Weighted Anderson clusters for the spin-(2, ½) Heisenberg comb

Each cell n ∈ ℤ has spins aₙ and bₙ of lengths 2 and ½ (ħ = 1), and

H = Σₙ [aₙ·aₙ₊₁ + 0.75 aₙ·bₙ].

Bound the ground-state energy per cell, e, by sharing each coupling among its copies in a finite cluster, equally and then optimally.

Gaps and percentage ranges come from the printed, rounded bounds, and the ranges are rounded outwards (lower ends down, upper ends up).

If the translates of K add up to H, then e is at least K's lowest level. All bounds are verified and rounded outwards. On the consecutive sites a₁, b₁, a₂, equal shares give

K = a₁·a₂ + (3/4) a₁·b₁.

For total spin ½, with a₁ + b₁ of length 3/2 or 5/2, the matrix is [[−261/40, −√6/5], [−√6/5, −97/20]]. The sectors of K begin at −(91 + √241)/16 ≈ −6.658 for total spin ½ (2 multiplets), −5.25 for 3/2 (2), −(27 + 3√41)/16 ≈ −2.888 for 5/2 (2), (29 − √481)/16 ≈ 0.442 for 7/2 (2) and 4.75 for 9/2 (1). So e ≥ −6.658.

On the consecutive sites a₁, b₁, a₂, b₂, a₃ (written a₁…a₃), equal shares give

K = (1/2) (a₁·a₂ + a₂·a₃) + (3/8) (a₁·b₁ + a₂·b₂).

The lowest sectors of K begin at −4.082 for total spin 0 (4 multiplets), −5.137 for 1 (12), −5.857 for 2 (17) and −5.073 for 3 (16). So e ≥ −5.857.

The lowest multiplet has ⟨a₁·a₂⟩ = −4.83 and ⟨a₂·a₃⟩ = −4.96; ⟨a₁·b₁⟩ = −1.42 and ⟨a₂·b₂⟩ = −1.15. To first order, moving part of a positive coupling to a copy with a higher mean raises the level. Optimizing and rounding gives

K = 0.5 a₁·a₂ + 0.5 a₂·a₃ + 0.75 a₂·b₂.

The lowest sectors of K begin at −4.835 for total spin 1, −(71 + √489)/16 ≈ −5.820 for 2, −(71 + √489)/16 ≈ −5.820 for 3 and −3.988 for 4. So e ≥ −5.820. These shares leave b₁ out altogether. This cluster's −5.817 in the table below uses the shares before rounding.

Matrix-product states of bond dimension χ give e ≤ −5.385 (χ = 2), −5.511 (χ = 4), −5.549 (χ = 8), −5.558 (χ = 16) and −5.561 (χ = 32 to 48). For 8 of the 12 clusters tried, picked by their results, the table has the lower bound with equal shares, that level's total spin, and the bound with optimized shares. A gap is the distance to −5.561 as a fraction of |e| ≈ 5.561.

cluster | spins | states | equal shares | total spin | gap | optimized | gap | time
a₁b₁a₂ | 3 | 50 | −6.658 | ½ | 20% | −6.658 | 20% | 0.01 s
a₁…b₂ | 4 | 100 | −6.658 | 0 | 20% | −6.658 | 20% | 0.01 s
a₁…a₃ | 5 | 500 | −5.857 | 2 | 5.3% | −5.817 | 4.6% | 0.03 s
a₁…b₃ | 6 | 1000 | −5.877 | 3/2 | 5.7% | −5.815 | 4.6% | 0.04 s
b₁…b₄ | 7 | 2000 | −5.877 | degenerate | 5.7% | −5.815 | 4.6% | 0.08 s
a₁…a₄ | 7 | 5000 | −5.861 | ½ | 5.4% | −5.784 | 4.0% | 0.1 s
a₁…b₄ | 8 | 10000 | −5.875 | 0 | 5.6% | −5.784 | 4.0% | 0.2 s
b₁…b₅ | 9 | 20000 | −5.875 | ½ | 5.6% | −5.784 | 4.0% | 0.8 s

So −5.784 ≤ e ≤ −5.561. The lower bound comes from the row a₁…b₄, whose shares are listed below. On a₁…b₃ optimizing gains 0.062. With the rest kept equal, reweighting aₙ·aₙ₊₁ alone recovers under 0.1% of the unrounded gain; aₙ·bₙ alone, over 99.9%.

On a₁…b₄, the rounded shares below, listed from left to right, prove e ≥ −5.784. At the optimum, some state of the lowest level gives all copies of a term one mean. The means are uncertified.

term | copies' means at equal shares | new shares | common mean at the optimum | trial state
aₙ·aₙ₊₁ | −5.11, −4.44, −5.11 | 0.26, 0.48, 0.26 | −4.823 | −4.609
aₙ·bₙ | −1.42, −1.21, −1.21, −1.42 | 0.04, 0.33, 0.34, 0.04 | −1.281 | −1.271

The classical energy is −4.75, so fluctuations deepen it by 17.0 to 21.8%. Linear spin-wave theory gives −5.5303, above [−5.784, −5.561].

With coupling J on aₙ·bₙ, the cluster a₁…a₃ has these rounded best shares. The upper bounds use χ ≤ 16.

J | equal-share bound | shares of aₙ·aₙ₊₁ | aₙ·bₙ | e ≥ | e ≤
0.375 | −5.39701 | 0.5, 0.5 | 0, 0.375 | −5.353 | −5.107
1.125 | −6.353 | 0.5, 0.5 | 0.25, 0.875 | −6.320 | −6.050
1.5 | −6.870 | 0.5, 0.5 | 0.25, 1.25 | −6.842 | −6.565
2.25 | −7.938 | 0.5, 0.5 | 0.5, 1.75 | −7.917 | −7.630